Temple and Schur bounds for Cu₄ as a centred triangle

All 4 sites are Cu²⁺ (s = 1/2). H = Σ J Sᵢ·Sⱼ over 6 bonds (model values, cm⁻¹):
J = 100 on 1–4
J = 40 on 1–2, 1–3
J = 15 on 2–3
J = 10 on 2–4, 3–4
Bound E(S), the lowest energy of total spin S, and find the ground state's spin.

Bounds are rounded outwards (lower ones down, upper ones up), and the terms of Schur's sum are rounded up. Errors and differences come from the printed numbers.

With S(…) summing spins, H is H₀ = 100 S₁·S₄ + 10 S(1,4)·S₃ + 15 S(1,3,4)·S₂ plus V = 25 S₁·S₂ + 30 S₁·S₃ − 5 S₂·S₄. If S(1,4) and S(1,3,4) have spins a and b, H₀ has Kambe's levels ε = 45 a(a+1) − 2.5 b(b+1) + 7.5 S(S+1) − 84.375. Piece by piece,
  25 S₁·S(2,3) ≥ −25×(1/2)×(1 + 1) = −25
  5 S₁·S₃ ≥ −5×(1/2)×(1/2 + 1) = −3.75
  −5 S₂·S₄ ≥ −5×(1/2)×(1/2) = −1.25
Pairs in several pieces get their full J: 25 + 5 = 30 on 1–3. So V ≥ −25 − 3.75 − 1.25 = −30.

By Weyl, a sector's nth level is at least its nth ε − 30; ρ is this bound for n = 2. Its first Kambe state has ⟨H⟩ = η ≥ E, where each bond of V adds J × projection factors × the dot product of the groups it joins. V's squared elements w to other states follow from 6j symbols, and only nonzero ones are listed. Temple gives E ≥ η − Σw/(ρ − η) if η < ρ. The Schur complement gives E ≥ L if L < ρ and Σ w/(ε − 30 − L) ≤ η − L.

S = 1, 3 multiplets: (a, b) = (0, 1/2) at ε = −71.25, (1, 3/2) at 11.25, (1, 1/2) at 18.75.
  η = −71.25 + 0 + 0 + 0 = −71.25, and ρ = −18.75.
  To (1, 3/2) at 11.25: w = (25 + 5)²×1/6 = 150
  To (1, 1/2) at 18.75: w = (25 + 3×30 + 5)²×1/48 = 300
  Temple: E ≥ −71.25 − 450/52.5 ≥ −79.83.
  Schur: L = −78.25 works, as 150/59.5 + 300/67 ≤ 2.522 + 4.478 = 7 ≤ 7.

S = 0, 2 multiplets: (a, b) = (0, 1/2) at ε = −86.25, (1, 1/2) at 3.75.
  η = −86.25 + 0 + 0 + 0 = −86.25, and ρ = −26.25.
  Every w vanishes, so E = η.

Diagonalization certifies −76.835 ≤ E(1) ≤ −76.834. Errors from that upper end, relative to η − E ≈ −71.25 + 76.834 = 5.584, with Schur and Ritz keeping the lowest Kambe states exactly:
  Weyl: ≥ −101.25 (437%)
  Temple: ≥ −79.83 (54%)
  1 state: ≥ −78.25 (25%), ≤ −71.25 (100%)
  2 states: ≥ −77.83 (18%), ≤ −73.04 (68%)
Second-order perturbation theory, −71.25 − 150/82.5 − 300/90 ≈ −76.40, is too high by 7.8% of η − E.

For other spins Weyl gives E(2) ≥ 11.25 from (1, 3/2). So S = 0 is lowest, by between −76.835 + 86.25 = 9.415 and −76.834 + 86.25 = 9.416 cm⁻¹.